Lowest level of a quantum-well structure with 200 meV barriers

In this cross-section the outer rectangles reach to infinity. The inner columns are 3, 4 and 3 nm wide, and the inner rows, from the top, 8, 8 and 5 nm high.

  1   [2]   3    4    5
  6   [7]  [8]  [9] [10]
[11] [12] [13] [14]  15
 16  [17]  18  [19]  20
 21   22   23  [24]  25

Brackets mark the well material, with V = 0 and effective mass m = 0.1. Elsewhere V = 200 meV and m = 0.1. Bound the lowest level E of −∇·c∇ + V in the plane, where c = (38.1/m) meV·nm², and its binding energy below the continuum of the quantum wells. Where is the coarse lower bound's slack?

Bounds, including those on the binding energy, are rounded outwards (lower ones down, upper ones up). Gaps and binding energies come from the printed bounds.

In meV and nm, c = 381.0 throughout. Motion along any one column or row costs at least that line's one-dimensional lowest level ε.

line | well widths | ε ≥
column 1, 6, 11, 16, 21 | 8 nm | 32
column 2, 7, 12, 17, 22 | unbounded | 0
column 3, 8, 13, 18, 23 | 16 nm | 10.6
column 4, 9, 14, 19, 24 | unbounded | 0
column 5, 10, 15, 20, 25 | 8 nm | 32
row 1, 2, 3, 4, 5 | 3 nm | 101.9
row 6, 7, 8, 9, 10 | unbounded | 0
row 11, 12, 13, 14, 15 | unbounded | 0
row 16, 17, 18, 19, 20 | 3 nm and 3 nm | 95
row 21, 22, 23, 24, 25 | 3 nm | 101.9

The outermost lines put the continuum's edge between 32.0016 and 32.0017. With ε as the potential along the other axis, and c throughout, the adiabatic bound is E ≥ 16.4 by columns and 9.3 by rows. Hard walls around a 10×16 nm rectangle give E ≤ 381.0×89π²/6400 ≤ 52.3, too high to show binding.

Hersch's method gives each shared border its own number p, and adds p∫ψ² over that border to the energy on one side and −p∫ψ² on the other, which changes nothing in total. Each rectangle then separates into intervals with these Robin coefficients at their ends (c∂ψ/∂n + pψ = 0), and E is at least the lowest rectangle's level. The table gives each interval's two coefficients and its ground state, with rounded constants and coordinates measured within the rectangle, and adds up the exact levels, each rounded down.

rectangle | x ends: ground state | y ends: ground state | level ≥
1 | (open, −258): exp(0.677x) | (−20, open): exp(−0.0525y) | 200 − 174.8 − 1.1 = 24.1
2 | (258, 58): sin(0.442x + 0.58) | (−140, open): exp(−0.367y) | 74.3 − 51.5 = 22.8
3 | (−58, −14): cosh(0.234(4−x) − 0.16) | (−244, open): exp(−0.640y) | 200 − 20.9 − 156.3 = 22.8
4 | (14, 30): cos(0.192x − 0.19) | (−270, open): exp(−0.709y) | 200 + 14.1 − 191.4 = 22.7
5 | (−30, open): exp(−0.0787x) | (−258, open): exp(−0.677y) | 200 − 2.4 − 174.8 = 22.8
6 | (open, −194): exp(0.509x) | (−172, 20): cosh(0.452(8−y) + 0.12) | 200 − 98.8 − 77.9 = 23.3
7 | (194, −40): sin(0.239x + 0.44) | (−32, 140): sin(0.0509(8−y) + 0.14) | 21.8 + 0.9 = 22.7
8 | (40, 18): cos(0.188x − 0.51) | (−4, 244): sin(0.158(8−y) + 0.24) | 13.5 + 9.4 = 22.9
9 | (−18, 46): cos(0.132x + 0.34) | (28, 270): sin(0.204(8−y) + 0.28) | 6.6 + 15.9 = 22.5
10 | (−46, open): exp(−0.121x) | (162, 258): sin(0.273(8−y) + 0.38) | −5.6 + 28.4 = 22.8
11 | (open, −46): exp(0.121x) | (238, 172): sin(0.273y + 0.41) | −5.6 + 28.4 = 22.8
12 | (46, −10): cos(0.161x − 0.64) | (130, 32): sin(0.187y + 0.50) | 9.8 + 13.2 = 23.0
13 | (10, 44): cos(0.179x − 0.15) | (210, 4): sin(0.167y + 0.29) | 12.2 + 10.6 = 22.8
14 | (−44, 202): sin(0.232(3−x) + 0.41) | (146, −28): sin(0.0756y + 0.19) | 20.5 + 2.1 = 22.6
15 | (−202, open): exp(−0.530x) | (−24, −162): cosh(0.426y − 0.15) | 200 − 107.1 − 69.3 = 23.6
16 | (open, −102): exp(0.268x) | (200, −238): cosh(0.625y + 1.2) | 200 − 27.4 − 148.8 = 23.8
17 | (102, 124): cos(0.414x − 0.57) | (318, −130): sinh(0.331y + 0.42) | 65.1 − 41.7 = 23.4
18 | (−124, −64): cosh(0.399(4−x) − 0.45) | (168, −210): cosh(0.552y + 1.1) | 200 − 60.6 − 116.0 = 23.4
19 | (64, 278): sin(0.455(3−x) + 0.56) | (158, −146): sinh(0.383y + 1.6) | 79.0 − 55.8 = 23.2
20 | (−278, open): exp(−0.730x) | (194, 24): sin(0.265y + 0.48) | 200 − 202.9 + 26.7 = 23.8
21 | (open, −166): exp(0.436x) | (open, −200): exp(0.525y) | 200 − 72.4 − 105.0 = 22.6
22 | (166, 156): cos(0.481x − 0.74) | (open, −318): exp(0.835y) | 200 + 88.0 − 265.5 = 22.5
23 | (−156, −152): cosh(0.520(4−x) − 1.0) | (open, −168): exp(0.441y) | 200 − 103.0 − 74.1 = 22.9
24 | (152, 172): cos(0.482x − 0.69) | (open, −158): exp(0.415y) | 88.3 − 65.6 = 22.7
25 | (−172, open): exp(−0.451x) | (open, −194): exp(0.509y) | 200 − 77.7 − 98.8 = 23.5

Hence E ≥ 22.5, set by rectangles 9 and 22. Subdividing tightens this. Each row below uses the optimal p on its grid for the lower bound, and Rayleigh–Ritz with piecewise biquadratic functions for the upper one. Those end in exponential tails.

parts per inner side | per open side | numbers p | lower | upper | gap/binding | time
1 | 1 | 40 | 22.91 | 26.33 | 43% | 8 ms
2 | 2 | 180 | 23.63 | 24.24 | 7.6% | 20 ms
4 | 4 | 760 | 23.89 | 24.03 | 1.8% | 80 ms
8 | 8 | 3120 | 23.985 | 24.019 | 0.43% | 0.4 s
16 | 17 | 13284 | 24.0095 | 24.0181 | 0.11% | 3.2 s

It binds by 7.9835 to 7.9922 meV (the table divides by the first), where the adiabatic bound allows 15.7 and the certificate 9.6.

With undivided rectangles, the best p makes all 25 levels equal, and their Lagrange multipliers act as probabilities. On the best trial state the 25 inequalities have a total slack of 24.0181 − 22.91 ≈ 1.1. The shares, uncertified, are:

rectangle | multiplier | trial probability | slack
13 | 18.8% | 19.9% | 4.9%
8 | 17.1% | 18.0% | 2.8%
12 | 12.8% | 13.2% | 9.6%
11 | 13.5% | 11.8% | 10.4%
9 | 10.6% | 10.9% | 7.5%
10 | 10.9% | 9.2% | 10.8%
14 | 6.5% | 6.8% | 4.8%
7 | 6.3% | 6.6% | 4.9%
6 | 0.7% | 0.9% | 20.0%
15 | 0.7% | 0.8% | 18.0%
17 | 0.6% | 0.5% | 1.0%
18 | 0.3% | 0.3% | 1.1%
16 | 0.3% | 0.3% | 1.8%
3 | 0.2% | 0.2% | 0.6%
20 | <0.1% | <0.1% | 0.5%
the other ten together | 0.7% | 0.6% | 1.3%